Bounds on Li₂H₂⁶⁺ (line with spacings R, 3R/2 and R, R = 1.25 bohr) carried over from other molecules

Two electrons move in the continuum around fixed nuclei: Li(1), H(1), H(2) and Li(2) lie on a line in that order, with spacings R, 3R/2 and R, where R = 1.25. In atomic units Ĥ = h₁ + h₂ + 1/r₁₂, with h = −∇²/2 − 3/r_Li(1) − 1/r_H(1) − 1/r_H(2) − 3/r_Li(2). Energies omit the nuclear repulsion, 2·3/1.25 + 1/1.875 + 2·3/3.125 + 9/4.375 ≈ 9.310. The point group is D∞h, of whose rotations about the z axis only multiples of 45° are used to sort the states. How well do certified results for other charges and sizes bound the energy E of its lowest singlet and triplet, with no new integral?

Bounds are rounded outwards (lower ones down, upper ones up), with L/κ and its weighted sum rounded down and the cost of missing charge up. Percentages come from the printed numbers.

Let another molecule have the certified lower bound L, and fit on some of these centres when enlarged κ times. Scaling gives κT − ΣZ/r + 1/r₁₂ ≥ L/κ with its charges Z, where T is the kinetic energy. Averaging over equivalent placings shares those charges out. From a library of solved molecules of comparable charge and size, a linear program picks some, with weights w that use no more repulsion than Ĥ has (Σw ≤ 1), and leave a share t = 1 − Σwκ ≥ 0 of T. If charges totalling z are missing once w is rounded down, they and tT are bounded like a hydrogenic atom, which costs z²/t for singlets and 5z²/(8t) for triplets. Then E is at least Σ wL/κ less that cost. Each row names a molecule, its charges and the centres that it is put on, and κ is the first two centres' distance here over that in the molecule (rounded up if irrational). The linear program is run with molecules of up to two, three and then four centres, and a run is left out if it closes under a tenth of the remaining gap to the direct upper bound below.

singlets of diatomics | L | κ | Z at Li(1) | Z at H(1) | L/κ | w
BeLi⁵⁺ (4, 3) on Li(1), H(1) | −16.063 | 1.25/2.5 = 0.5 | 2 | 1.5 | −32.126 | 0.605
B₂⁸⁺ (5, 5) on Li(1), Li(2) | −29.508 | 4.375/2 = 2.1875 | 5 | 0 | −13.490 | 0.272
NH⁶⁺ (7, 1) on Li(1), H(1) | −46.116 | 1.25/1.5 = 5/6 | 3.5 | 0.5 | −55.340 | 0.061
NHe⁷⁺ (7, 2) on Li(1), H(1) | −47.451 | 1.25/1.5 = 5/6 | 3.5 | 1 | −56.942 | 0.061
weighted sum |  | 1199/1200 | 2.997 | 0.999 | −29.9548 | 0.999

With z = 2·0.003 + 2·0.001 and t = 1/1200, E ≥ −29.9548 − 0.0768 = −30.0316.

singlets of up to four centres | L | κ | Z at Li(1) | Z at H(1) | L/κ | w
BH₃⁶⁺ (5, 1, 1, 1) on Li(1), H(1), H(2), Li(2) | −24.736 | 1.25/1.25 = 1 | 3 | 1 | −24.736 | 1
weighted sum |  | 1 | 3 | 1 | −24.7360 | 1

No charge is missing, so E ≥ −24.7360. From above, the library's best singlet trial function for this shape, that of He₂H₂⁴⁺ (2, 1, 1, 2) on Li(1), H(1), H(2), Li(2), with κ = 5/6, has T ≤ 3.825, 1/r₁₂ ≤ 0.209 and Σ1/r ≥ 2.109 at Li(1)/Li(2) and 1.068 at H(1)/H(2), so E ≤ 3.825/(5/6)² + (0.209 − 6·2.109 − 2·1.068)/(5/6) ≤ −11.989.

triplets of diatomics | L | κ | Z at Li(1) | Z at H(1) | L/κ | w
BeHe⁴⁺ (4, 2) on Li(1), H(1) | −12.552 | 1.25/2 = 0.625 | 2 | 1 | −20.084 | 17/37
BHe⁵⁺ (5, 2) on Li(1), H(1) | −17.661 | 1.25/2 = 0.625 | 2.5 | 1 | −28.258 | 2/37
B₂⁸⁺ (5, 5) on Li(1), Li(2) | −29.508 | 4.375/2 = 2.1875 | 5 | 0 | −13.490 | 6/37
NLi⁸⁺ (7, 3) on Li(1), H(1) | −36.547 | 1.25/1.25 = 1 | 3.5 | 1.5 | −36.547 | 12/37
weighted sum |  | 1 | 3 | 1 | −24.7959 | 1

No charge is missing, so E ≥ −24.7959.

triplets of up to four centres | L | κ | Z at Li(1) | Z at H(1) | L/κ | w
BH₃⁶⁺ (5, 1, 1, 1) on Li(1), H(1), H(2), Li(2) | −17.998 | 1.25/1.25 = 1 | 3 | 1 | −17.998 | 1
weighted sum |  | 1 | 3 | 1 | −17.9980 | 1

No charge is missing, so E ≥ −17.9980. From above, the library's best triplet trial function for this shape, that of He₂H₂⁴⁺ (2, 1, 1, 2) on Li(1), H(1), H(2), Li(2), with κ = 5/6, has T ≤ 3.828, 1/r₁₂ ≤ 0.209 and Σ1/r ≥ 2.110 at Li(1)/Li(2) and 1.067 at H(1)/H(2), so E ≤ 3.828/(5/6)² + (0.209 − 6·2.110 − 2·1.067)/(5/6) ≤ −11.989.

Solving this system directly shows the losses. In brackets is each bound's distance from the direct upper bound, relative to the ionization energy (the ion's ground energy, from a separate trial function, less this level's upper bound: −6.333 + 12.429 = 6.096 for ¹Σg⁺, −6.333 + 12.429 = 6.096 for ³Σu⁺):

spin | direct enclosure | direct, without electron repulsion | carried lower bounds | carried upper bound
singlet | [−12.4292214, −12.4292054] | −12.668 (3.9%) | −30.0316 (289%), −24.7360 (202%) | −11.989 (7.2%)
triplet | [−12.42921010, −12.42920351] | −12.667 (3.9%) | −24.7959 (203%), −17.9980 (91%) | −11.989 (7.2%)